Blume–Capel model on the double hcp lattice, with J₁, J₁′, J₁″ and D

The infinite double hcp lattice has sites (0,0,0), (0,0,2) of type A and (0,1,−1), (1,0,1) of type B, repeated with periods (1,1,0), (−1,2,0) and (0,0,4), with metric R² = x² + xy + y² + 2z². Each site has a spin S = 0 or ±1, and H = Σ J SᵢSⱼ + Σ D Sᵢ², counting each pair once, with couplings labelled by symmetry class.

class | R² | example | pairs per site
1 | 3 | (0,0,0) to (1,0,1), A–B | 3
1′ | 3 | (0,0,0) to (1,1,0), A–A | 3/2
1″ | 3 | (1,0,1) to (0,2,1), B–B | 3/2

Bound the ground-state energy per site, E₀, for (J₁, J₁′, J₁″, D) = (12, 8, 5, 20), (−20, 17, −17, 34) and (−4, −1, 4, 8).

With spatial averages Q = ⟨S²⟩ and C = ⟨SᵢSⱼ⟩, the energy per site is E = 3J₁C₁ + (3/2)J₁′C₁′ + (3/2)J₁″C₁″ + (1/2)DQ_A + (1/2)DQ_B. An inequality that holds in every state of a small cluster can be averaged over all the cluster's symmetry images. That makes it a linear constraint on these moments in any configuration, periodic or not. Below, a, b, c, … are the values on a cluster's sites, in order, and brackets give the classes of their pairs. Each step adds a constraint that the last optimum violates, and minimizes E again. The steps were picked from a wider search, with the final certificate known.

For (12, 8, 5, 20), E = 10Q_A + 10Q_B + 36C₁ + 12C₁′ + (15/2)C₁″. Term by term, E ≥ −111/2 at the moments (Q_A, Q_B, C₁, C₁′, C₁″) = (0, 0, −1, −1, −1).
On the pair a (0,0,0), b (1,0,1) [types AB; in class 1], b² + ab ≥ 0 in all 3² states, so L₁ = Q_B + C₁ ≥ 0. It was −1 at the last optimum; now linear programming gives E ≥ −91/2 at (0, 1, −1, −1, −1).
On the sites of L₁, a² + ab ≥ 0 in all 3² states, so L₂ = Q_A + C₁ ≥ 0. It was −1; now E ≥ −71/2 at (1, 1, −1, −1, −1).
On the regular tetrahedron a (2,−1,0), b (0,0,0), c (1,1,0), d (1,0,1) [types AAAB], add these lines, whose means follow the arrows:
  a² + b² + c² → 3Q_A
  6d² → 6Q_B
  5(ad + bd + cd) → 15C₁
  2(ab + ac + bc) → 6C₁′
Over 3⁴ states the least sum is 0, so L₃ = Q_A + 2Q_B + 5C₁ + 2C₁′ ≥ 0. It was −4; now E ≥ −23/2 at (1, 1, −1, 1, −1).
On the regular tetrahedron a (0,0,0), b (0,−1,1), c (1,0,1), d (−1,1,1) [types ABBB], add:
  2a² → 2Q_A
  b² + c² + d² → 3Q_B
  3(ab + ac + ad) → 9C₁
  2(bc + bd + cd) → 6C₁″
Over 3⁴ states the least sum is 0, so L₄ = 2Q_A + 3Q_B + 9C₁ + 6C₁″ ≥ 0. It was −10; now E ≥ −23/4 at (0, 1, 0, −1, −1/2).
On the sites of L₃, add:
  a² + b² + c² → 3Q_A
  2d² → 2Q_B
  3(ad + bd + cd) → 9C₁
  2(ab + ac + bc) → 6C₁′
Over 3⁴ states the least sum is 0, so L₅ = 3Q_A + 2Q_B + 9C₁ + 6C₁′ ≥ 0. It was −4; now E ≥ −5/4 at (2/3, 1, −2/3, 1/3, 5/18).
On the sites of L₄, add:
  6a² → 6Q_A
  b² + c² + d² → 3Q_B
  5(ab + ac + ad) → 15C₁
  2(bc + bd + cd) → 6C₁″
Over 3⁴ states the least sum is 0, so L₆ = 2Q_A + Q_B + 5C₁ + 2C₁″ ≥ 0. It was −4/9; now E ≥ −3/4 at (1, 1, −2/3, 1/6, 1/6).
On the regular tetrahedron a (2,−1,0), b (0,0,0), c (1,1,0), d (1,0,1) [types AAAB; ad, bd, cd in class 1; ab, ac, bc in 1′], 2d² + ab + ac + 2ad + bc + 2bd + 2cd ≥ −1 in all 3⁴ states, so L₇ = 1 + 2Q_B + 6C₁ + 3C₁′ ≥ 0. It was −1/2; now E ≥ −1/2 at (2/3, 2/3, −4/9, 1/9, 1/9).
The certificate is E + 1/2 = (21/16)L₃ + (11/16)L₄ + (21/16)L₅ + (27/16)L₆ + (1/2)L₇, in which no term is negative. From above, a search of periodic cells suggests S = −1 where x + y + 3z ≡ 0, 1 mod 6; S = +1 for 3, 4; otherwise S = 0 (24-site cell). Per cell SᵢSⱼ sums to −32 over 72, 4 over 36 and 4 over 36 pairs, which matches the optimum, so E₀ = −1/2.
Relative to the ordering energy (a uniformly random configuration’s energy minus this one’s), 40/3 + 1/2 = 83/6, the gap went 398%, 325%, 253%, 80%, 38%, 5.4%, 1.8%, 0, and dropping one constraint reopens it to 2.3% (L₃), 16% (L₄), 38% (L₅), 5.4% (L₆) or 1.8% (L₇). For general couplings the multipliers are (14D − 16J₁ − 4J₁′ − 7J₁″)/16 on L₃, (4J₁′ + 7J₁″ + 2D − 8J₁)/16 on L₄, (20J₁′ + 11J₁″ + 2D − 16J₁)/48 on L₅, (24J₁ − 12J₁′ − 9J₁″ − 6D)/16 on L₆ and (8J₁ − J₁′ − J₁″ − 4D)/6 on L₇. Varying D alone, the proof holds for 37/2 ≤ D ≤ 83/4. Above 83/4 the structure is beaten by S = 0 everywhere, with moments (0, 0, 0, 0, 0).

For (−20, 17, −17, 34), E = 17Q_A + 17Q_B − 60C₁ + (51/2)C₁′ − (51/2)C₁″. With L₁ to L₇, E ≥ −111 at (0, 0, 1, −1, 1).
On (1,0,1), (0,2,1) [types BB; in class 1″], the integer N = a−b has ⟨N⟩ = 0 and ⟨N²⟩ = 2Q_B − 2C₁″, so N(N−1) ≥ 0 gives L₈ = Q_B − C₁″ ≥ 0. It was −1; now E ≥ −94 at (0, 1, 1, −1, 1).
On the sites of L₁, a² − ab ≥ 0 in all 3² states, so L₉ = Q_A − C₁ ≥ 0. It was −1; now E ≥ −77 at (1, 1, 1, −1, 1).
On (0,0,0), (1,1,0), (1,0,1) [types AAB; ac, bc in 1; ab in 1′], ab − ac − bc ≥ −1 in all 3³ states, so L₁₀ = 1 − 2C₁ + C₁′ ≥ 0. It was −2; now E ≥ −98/3 at (1/6, 1, 1/6, −2/3, 1).
On (0,0,0), (1,1,0) [types AA; in class 1′], a² + b² + 2ab ≥ 0 in all 3² states, so L₁₁ = Q_A + C₁′ ≥ 0. It was −1/2; now E ≥ −94/3 at (1/3, 1, 1/3, −1/3, 1).
On the sites of L₁₀, a² + b² + 2ab − ac − bc ≥ 0 in all 3³ states, so L₁₂ = Q_A − C₁ + C₁′ ≥ 0. It was −1/3; now E ≥ −30 at (1/2, 1, 1/2, 0, 1).
On the sites of L₃, add:
  a² + b² + c² → 3Q_A
  2d² → 2Q_B
  −3(ad + bd + cd) → −9C₁
  2(ab + ac + bc) → 6C₁′
Over 3⁴ states the least sum is 0, so L₁₃ = 3Q_A + 2Q_B − 9C₁ + 6C₁′ ≥ 0. It was −1; now E ≥ −86/3 at (2/3, 1, 2/3, 1/3, 1).
The certificate is E + 86/3 = (43/3)L₈ + 13L₉ + (35/2)L₁₀ + (4/3)L₁₃ + (67/6)(1 − C₁″). Take S = 0 where 4x + 3z ≡ 0, 10 mod 12; otherwise S = +1 (12-site cell). Per cell SᵢSⱼ sums to 24 over 36, 6 over 18 and 18 over 18 pairs, which matches the optimum, so E₀ = −86/3.
Relative to the ordering energy, 68/3 + 86/3 = 154/3, the gap went 160%, 127%, 94%, 7.8%, 5.2%, 2.6%, 0, and dropping one constraint reopens it to 28% (L₈), 17% (L₉), 11% (L₁₀) or 2.6% (L₁₃). As Q_A = 2/3 − (1/3)L₈ + (1/2)L₉ − L₁₀ + (1/6)L₁₃ + (1/3)(1 − C₁″), any configuration within ε of E₀ has 2/3 − (2/35)ε ≤ Q_A ≤ 2/3 + (1/8)ε.

For (−4, −1, 4, 8), E = 4Q_A + 4Q_B − 12C₁ − (3/2)C₁′ + 6C₁″. With L₁ to L₁₃, E ≥ −31/2 at (1, 0, 1, 1, −1).
On the sites of L₈, a² + b² + 2ab ≥ 0 in all 3² states, so L₁₄ = Q_B + C₁″ ≥ 0. It was −1; now E ≥ −23/2 at (1, 1, 1, 1, −1).
On (0,0,0), (0,−1,1), (1,0,1) [types ABB; ab, ac in 1; bc in 1″], 2a² + b² + c² − 3ab − 3ac + 2bc ≥ 0 in all 3³ states, so L₁₅ = Q_A + Q_B − 3C₁ + C₁″ ≥ 0. It was −2; now E ≥ −7/2 at (3/5, 1, 1/5, 1, −1).
On the sites of L₁₁, (a−b)(a−b−1) ≥ 0 gives L₁₆ = Q_A − C₁′ ≥ 0. It was −2/5, but (1, 1, 1/3, 1, −1) still reaches −7/2.
On the sites of L₁₅, −ab − ac + bc ≥ −1 in all 3³ states, so L₁₇ = 1 − 2C₁ + C₁″ ≥ 0. It was −2/3; now E ≥ −13/6 at (1, 1/3, 1/3, 1, −1/3).
On the sites of L₁₅, b² + c² − ab − ac + 2bc ≥ 0 in all 3³ states, so L₁₈ = Q_B − C₁ + C₁″ ≥ 0. It was −1/3; now E ≥ −41/22 at (3/11, 19/22, 3/22, 3/11, −8/11).
On (1,0,1), (2,1,1), (0,2,1) [types BBB; all pairs in class 1″], ab + ac + bc ≥ −1 in all 3³ states, so L₁₉ = 1 + 3C₁″ ≥ 0. It was −13/11; now E ≥ −5/3 at (2/3, 2/3, 1/3, 2/3, −1/3).
On the sites of L₄, add:
  2a² → 2Q_A
  b² + c² + d² → 3Q_B
  −3(ab + ac + ad) → −9C₁
  2(bc + bd + cd) → 6C₁″
Over 3⁴ states the least sum is 0, so L₂₀ = 2Q_A + 3Q_B − 9C₁ + 6C₁″ ≥ 0. It was −5/3; now E ≥ −5/6 at (1, 1/3, 5/9, 1, 1/3).
The certificate is E + 5/6 = 2L₁₅ + (2/3)L₁₆ + (2/3)L₂₀ + (5/6)(1 − C₁′). Take S = 0 where 2x + 3z ≡ 1 mod 6; otherwise S = +1 (12-site cell). Per cell SᵢSⱼ sums to 24 over 36, 18 over 18 and 6 over 18 pairs, and the moments are (1, 2/3, 2/3, 1, 1/3), so E₀ = −5/6.
Relative to the ordering energy, 16/3 + 5/6 = 37/6, the gap went 238%, 173%, 43%, 43%, 22%, 17%, 14%, 0, and dropping one constraint reopens it to 9.3% (L₁₅), 11% (L₁₆) or 14% (L₂₀). The simpler choice of S = 0 everywhere has moments (0, 0, 0, 0, 0), so the certificate's nonzero term is 1 − C₁′ = 1, and it lies (5/6)·1 = 5/6 above the lower bound.

The searches whose results were kept took 0.3 s.